The second gap of the optical superlattice −5 cos 2x + 8 cos 6x + 5 cos 8x

An atom on the infinite line has H = −d²/dx² + V with V = −5 cos 2x + 8 cos 6x + 5 cos 8x, of period π, in recoil units. Bound the gap between bands 2 and 3.

Bounds are rounded outwards (lower ones down, upper ones up). Percentages, and bounds on the gap for this V, come from the printed numbers.

V is even, so by Floquet theory gap n lies between the levels aₙ and bₙ that grow out of cos nx and sin nx. Here they are a₂ and b₂, of period π. Subdividing the period proves V ≥ v = −14.9, against −18 from the amplitudes alone.

a₂ is the second level among 1, cos 2x, cos 4x, …, where
V × 1 = −5 cos 2x + 8 cos 6x + 5 cos 8x
V cos 2x = −2.5 + 1.5 cos 4x + 2.5 cos 6x + 4 cos 8x + 2.5 cos 10x
V cos 4x = 1.5 cos 2x + 2.5 cos 4x − 2.5 cos 6x + 4 cos 10x + 2.5 cos 12x
Twice the mean of f(H − E)g, for f and g up to cos 4x, is the matrix

  [−2E, −5, 0]
  [−5, 4 − E, 1.5]
  [0, 1.5, 18.5 − E]

At E = 5.93 its pivots in Gaussian elimination (exact in sign) are −11.9, 0.178 and −0.0757. As two are negative, min–max gives a₂ < 5.93. On the omitted waves H − E ≥ q² + v − E, where q ≥ 6 is the wave number. So the Schur complement is at least the matrix minus Σ uuᵀ/(q² + v − E), with u each wave's column of couplings. For the lower bound take E = 5.81:

omitted | u | denominator
cos 6x | (8, 2.5, −2.5) | 36 − 14.9 − 5.81 = 15.29
cos 8x | (5, 4, 0) | 64 − 14.9 − 5.81 = 43.29
cos 10x | (0, 2.5, 4) | 100 − 14.9 − 5.81 = 79.29
cos 12x | (0, 0, 2.5) | 144 − 14.9 − 5.81 = 123.29

The entries that change are
(1, 1): −11.62 − 64/15.29 − 25/43.29 ≈ −16.38324
(1, 2): −5 − 20/15.29 − 20/43.29 ≈ −6.77004
(1, 3): 0 + 20/15.29 ≈ 1.30804
(2, 2): −1.81 − 6.25/15.29 − 16/43.29 − 6.25/79.29 ≈ −2.66719
(2, 3): 1.5 + 6.25/15.29 − 10/79.29 ≈ 1.78264
(3, 3): 12.69 − 6.25/15.29 − 16/79.29 − 6.25/123.29 ≈ 12.02875

The pivots become −16.4, 0.130 and 0.301. As only one is negative, a₂ ≥ 5.81.

b₂ is the lowest level among sin 2x, sin 4x, sin 6x, …, where
V sin 2x = −6.5 sin 4x − 2.5 sin 6x + 4 sin 8x + 2.5 sin 10x
V sin 4x = −6.5 sin 2x − 2.5 sin 4x − 2.5 sin 6x + 4 sin 10x + 2.5 sin 12x
V sin 6x = −2.5 sin 2x − 2.5 sin 4x − 2.5 sin 8x + 4 sin 12x + 2.5 sin 14x
Up to sin 6x the matrix is

  [4 − E, −6.5, −2.5]
  [−6.5, 13.5 − E, −2.5]
  [−2.5, −2.5, 36 − E]

At E = 0.39 its pivots are 3.61, 1.41 and −0.976. As one is negative, b₂ < 0.39. For the lower bound take E = −0.06:

omitted | u | denominator
sin 8x | (4, 0, −2.5) | 64 − 14.9 + 0.06 = 49.16
sin 10x | (2.5, 4, 0) | 100 − 14.9 + 0.06 = 85.16
sin 12x | (0, 2.5, 4) | 144 − 14.9 + 0.06 = 129.16
sin 14x | (0, 0, 2.5) | 196 − 14.9 + 0.06 = 181.16

The entries that change are
(1, 1): 4.06 − 16/49.16 − 6.25/85.16 ≈ 3.66114
(1, 2): −6.5 − 10/85.16 ≈ −6.61743
(1, 3): −2.5 + 10/49.16 ≈ −2.29658
(2, 2): 13.56 − 16/85.16 − 6.25/129.16 ≈ 13.32373
(2, 3): −2.5 − 10/129.16 ≈ −2.57742
(3, 3): 36.06 − 6.25/49.16 − 16/129.16 − 6.25/181.16 ≈ 35.77449

The pivots become 3.66, 1.36 and 1.12. As none is negative, b₂ ≥ −0.06.

So 5.42 ≤ a₂ − b₂ ≤ 5.99. With other numbers of waves in each sector:

waves | b₂ | a₂ | uncertainty/gap | time
2 | [−0.29, 0.70] | [0.8, 6.1] | 108% | 3 ms
3 | [−0.06, 0.39] | [5.81, 5.93] | 9.8% | 2 ms
4 | [−0.02, 0.21] | [5.825, 5.923] | 5.6% | 2 ms
5 | [0.015, 0.037] | [5.836, 5.879] | 1.1% | 2 ms
6 | [0.01798, 0.01845] | [5.84314, 5.84339] | 0.012% | 2 ms
7 | [0.01798, 0.01844] | [5.84315, 5.84329] | 0.010% | 2 ms
8 | [0.018006, 0.018084] | [5.843160, 5.843260] | 0.0031% | 2 ms
9 | [0.0180092, 0.0180117] | [5.8431655, 5.8431729] | 0.00017% | 3 ms

The gap therefore lies in [5.8251538, 5.8251637]. Against a₂ ≈ 5.8432, the upper bound from three waves, 5.9293, is 0.0861 too high and the lower one, 5.8123, is 0.0309 too low. Using the smallest denominator throughout would leave it 0.3040 too low. Aronszajn's projection of V − v on the same waves leaves it 0.0284 too low.

Perturbatively, a₂ − b₂ is about twice the amplitude for scattering from wave number −2 to 2. Keeping only forward steps:
−2 → 0 → 2: (−2.5)×(−2.5)/4 ≈ 1.563
Twice that is about 3.13, which is 0.537 times the true value.

Changing one amplitude:

amplitude of cos 8x | a₂ − b₂
−5 | [3.53, 3.54]
0 | [4.61, 4.62]
2.5 | [5.21, 5.22]
5 | [5.82, 5.83]
10 | [7.07, 7.08]
15 | [8.27, 8.28]